Where the heavier nuclei go in HeH₄⁵⁺ as an uneven chain

Sites 1–5 are fixed on the z axis at 0, 0.7, 2.1, 2.8 and 4.2. Arrangement I has He on 1; II has He on 2; III has He on 3; IV has He on 4; V has He on 5. The other sites hold protons. An electron in ℝ³ has H = −½Δ − Σ Zᵢ/rᵢ in atomic units, Zᵢ being the 5 charges and rᵢ its distances to them. How do I, II, III, IV and V rank by the ground energy E, and by E + U with the nuclear repulsion U?

Bounds are rounded outwards (lower ones down, upper ones up). Differences and the percentage come from the printed bounds.

First, each one's point group, its repulsion, and the upper bound from an atomic orbital exp(−Zᵢrᵢ) on the best site:
I (C∞v): U = 3/0.7 + 2/1.4 + 4/2.1 + 2/2.8 + 1/3.5 + 2/4.2 is in [9.09523, 9.09524]. Site 1 feels the potential 1/0.7 + 1/2.1 + 1/2.8 + 1/4.2 ≈ 2.50, and gives E ≤ −4.29.
II (C∞v): U = 3/0.7 + 3/1.4 + 4/2.1 + 1/2.8 + 2/3.5 + 1/4.2 = 9.5. Site 2 feels the potential 1/0.7 + 1/1.4 + 1/2.1 + 1/3.5 ≈ 2.90, and gives E ≤ −4.68.
III (C∞v): U = 3/0.7 + 3/1.4 + 5/2.1 + 1/2.8 + 1/3.5 + 1/4.2 is in [9.69047, 9.69048]. Site 3 feels the potential 1/0.7 + 1/1.4 + 2/2.1 ≈ 3.10, and gives E ≤ −4.87.
IV (C∞v): U = 3/0.7 + 3/1.4 + 4/2.1 + 2/2.8 + 1/3.5 + 1/4.2 is in [9.57142, 9.57143]. Site 4 feels the potential 1/0.7 + 1/1.4 + 1/2.1 + 1/2.8 ≈ 2.98, and gives E ≤ −4.75.
V (C∞v): U = 2/0.7 + 3/1.4 + 4/2.1 + 1/2.8 + 2/3.5 + 2/4.2 is in [8.30952, 8.30953]. Site 5 feels the potential 1/1.4 + 1/2.1 + 1/3.5 + 1/4.2 ≈ 1.71, and gives E ≤ −3.70.

By Lieb's monotonicity theorem, E can't fall if none of the 10 distances shrinks. No matching of equal nuclei does that for any two of I, II, III, IV and V.

Write E = −k²/2. Relative to −½Δ + k²/2, each k/rᵢ has the eigenvalue 1/n on the nth shell of Sturmians (hydrogen orbitals with exponent k) about its site. Raising these to 1/(N+1) past shell N can only strengthen the attraction, and dropping them only weaken it, so finite matrices enclose E (Birman–Schwinger). The table has these enclosures, and how many of the 10 pairs they order.
N | I | II | III | IV | V | by E | by E+U | time
2 | [−6.13, −3.39] | [−6.15, −3.54] | [−6.16, −3.60] | [−6.16, −3.56] | [−5.61, −2.78] | 0 | 0 | 90 ms
4 | [−4.99, −3.96] | [−5.14, −4.26] | [−5.21, −4.51] | [−5.17, −4.40] | [−4.33, −3.56] | 2 | 0 | 0.1 s
6 | [−4.71, −4.26] | [−4.91, −4.55] | [−5.07, −4.86] | [−5.00, −4.76] | [−4.09, −3.84] | 6 | 3 | 0.2 s
8 | [−4.63, −4.42] | [−4.85, −4.68] | [−5.029, −4.947] | [−4.958, −4.859] | [−4.03, −3.92] | 9 | 4 | 0.3 s
12 | [−4.577, −4.516] | [−4.810, −4.763] | [−5.011, −4.985] | [−4.936, −4.905] | [−3.996, −3.961] | 10 | 9 | 0.6 s

N = 12 leaves open II/III in E + U. The ground state is invariant under its point group, and the same shells give a floor ρ under the second invariant level. So an invariant Gaussian trial function with variance σ² has Temple's E ≥ ⟨H⟩ − σ²/(ρ − ⟨H⟩).
II: 255 functions (16 s) give E ≤ ⟨H⟩ ≤ −4.793832 and σ² ≤ 0.000182; with ρ = −3.65, E(II) ≥ −4.793832 − 0.000182/1.143832 ≥ −4.79400.
III: 255 functions (17 s) give E ≤ ⟨H⟩ ≤ −5.001072 and σ² ≤ 0.000192; with ρ = −3.47, E(III) ≥ −5.001072 − 0.000192/1.531072 ≥ −5.00120.

With the best bounds above, the differences in E are IV − III in [0.065, 0.097], II − IV in [0.111, 0.143], I − II in [0.216, 0.278] and V − I in [0.520, 0.616]. So III < IV < II < I < V. The widest enclosure is 6.1% of the least difference between III and V, 1.005072. The differences in E + U are I − V in [0.169, 0.266], IV − I in [0.056, 0.149], III − IV in [0.022, 0.054] and II − III in [0.01659, 0.01690]. So V < I < IV < III < II. III beats II and IV beats II in spite of more repulsion.